Stability against breakup of μ⁺ μ⁺ μ⁺ e⁻ e⁻

Five point charges move in continuous three-dimensional space, with H = Σ pᵢ²/2mᵢ + Σᵢ<ⱼ qᵢqⱼ/rᵢⱼ and ħ = 1. Particles 1 to 5 are μ⁺, μ⁺, μ⁺, e⁻, e⁻, with charges +1, +1, +1, −1, −1 and masses 206.77, 206.77, 206.77, 1, 1 in electron masses, so that energies are in hartree. Only Coulomb forces act, and nothing decays. E is the bottom of the spectrum, at zero total momentum. No exclusion principle is imposed, as if identical particles were bosons or all had different internal states. Labels such as 14 name groups of particles. Is there a bound state, and by how much?

All bounds are rounded outwards (lower ones down, upper ones up), with T and the required −V rounded up. Percentages come from the printed numbers and, except the first trial function's, are rounded down.

By the HVZ theorem the continuum starts at the lowest breakup into two fragments. A trial energy proves binding only against lower bounds on those. A fragment with no attraction counts as 0, and a pair with attraction −g/r and ν = 1/mᵢ + 1/mⱼ has −g²/(2ν). Triples are bounded below by a verified local energy (Barta) or by their pairs, and quadruples by a splitting into triples or by H₂'s clamped-nuclei curve. Upper bounds come from Gaussians or from their own breakups. Rounded outwards:
14 (μ⁺ e⁻), 15, 24, 25, 34, 35: g = 1, ν = 1/206.77 + 1, energy [−0.49760, −0.49759]
124 (μ⁺ μ⁺ e⁻), 125, 134, 135, 234, 235: [−0.58686, −0.58510], at least 17% below its pair 14
145 (μ⁺ e⁻ e⁻), 245, 345: [−0.52777, −0.52505], at least 5.5% below its pair 14
1234 (μ⁺ μ⁺ μ⁺ e⁻), 1235: [−1.04023, −0.58510]
1245 (μ⁺ μ⁺ e⁻ e⁻), 1345, 2345: [−1.14590, −1.14089]

The breakups, up to symmetry, are:
fragments | their charges | energy
1245 + 3 | 0, +1 | [−1.14590, −1.14089]
124 + 35 | +1, 0 | [−1.08446, −1.08269]
1234 + 5 | +2, −1 | [−1.04023, −0.58510]
145 + 23 | −1, +2 | [−0.52777, −0.52505]
123 + 45 | +3, −2 | 0
The lowest is 1245 + 3.

A first trial function is exp(−Σ aᵢⱼrᵢⱼ²), with a₁₄ = a₁₅ = a₂₄ = a₂₅ = a₃₄ = a₃₅ = 0.076 and the rest zero. Its kinetic energy is (3/2)Σaν ≈ (3/2)(6 × 0.076 × 1.005) ≈ 0.687. Each ⟨1/r⟩ is √(8/(πΩ)), where Ω is the pair's resistance in a network of conductances aᵢⱼ: Ω₁₂ = Ω₁₃ = Ω₂₃ = 13.16, Ω₁₄ = Ω₁₅ = Ω₂₄ = Ω₂₅ = Ω₃₄ = Ω₃₅ = 8.772, Ω₄₅ = 8.772. The potential energy is 3 × 0.4399 − 6 × 0.5388 + 0.5388 ≈ −1.374. The total, about −0.687, is 40% short of −1.14590.

Sums of such Gaussians, symmetrized and with every aᵢⱼ locally optimized as a random search adds terms, under a growing cap on their widths, give in ball arithmetic the upper bounds U. Margins are relative, and rounded down.
Gaussians | U | margin below −1.14590 | below −1.14089 (no proof) | seconds
1 | −1.006 | −12.3% | −11.9% | 0.08
4 | −1.181 | 3.06% | 3.51% | 0.5
12 | −1.247 | 8.82% | 9.30% | 2.1
35 | −1.27166 | 10.9% | 11.4% | 5.6
100 | −1.28008 | 11.7% | 12.2% | 17
300 | −1.28263 | 11.9% | 12.4% | 76

U first passes −1.14590 with four Gaussians. The system is bound, by at least 0.136. A separate splitting of H into triples gives E ≥ −2.4312, so the binding energy is at most 1.30.

In the last trial state (⟨1/r⟩ is rounded so as to raise the energy, and ⟨r⟩ is uncertified):
pairs | qᵢqⱼ | ⟨1/r⟩ | ⟨r⟩ | ⟨r⟩ of the pair alone
12, 13, 23 | +1 | 0.55548 | 1.88 | –
14, 15, 24, 25, 34, 35 | −1 | 0.80198 | 1.72 | 1.51
45 | +1 | 0.58345 | 2.14 | –
Its potential energy is thus V ≤ −2.5619, and its kinetic energy is found to be T ≤ 1.9516/m₁ + 1.9516/m₂ + 1.9516/m₃ + 0.62553/m₄ + 0.62553/m₅. For other masses the same state, best dilated, gives E ≤ −V²/(4T). That proves binding if it's below each breakup whose fragments don't have opposite charges, since a 1/r tail binds any that do. For a fragment of three or more, lighter particles keep the lower bound, and ones f times as heavy at worst multiply it by f. For example:
change | T | E ≤ | those breakups ≥ | verdict
m₄ × 0.5 | 1.9050 | −0.8613 | −1.1459 (1 + 2345) | undecided
m₄ × 0.9 | 1.3489 | −1.2164 | −1.1459 (1 + 2345) | bound
m₄ × 1.1 | 1.2226 | −1.3420 | −1.2605 (1 + 2345) | bound
m₄ × 2 | 0.96662 | −1.6974 | −2.2918 (1 + 2345) | undecided
m₄ and m₅ × 0.5 | 2.5305 | −0.6484 | −1.1459 (1 + 2345) | undecided
m₄ and m₅ × 0.9 | 1.4184 | −1.1568 | −1.1459 (1 + 2345) | bound
m₄ and m₅ × 1.1 | 1.1657 | −1.4075 | −1.2605 (1 + 2345) | bound
m₄ and m₅ × 2 | 0.65385 | −2.5094 | −2.2918 (1 + 2345) | bound
At the original masses it's enough that −V ≥ 2.4217 > √(4 × 1.2794 × 1.14590). The repulsions add up to at most 2.250 and can only raise thresholds, so they could all be 6.2% stronger.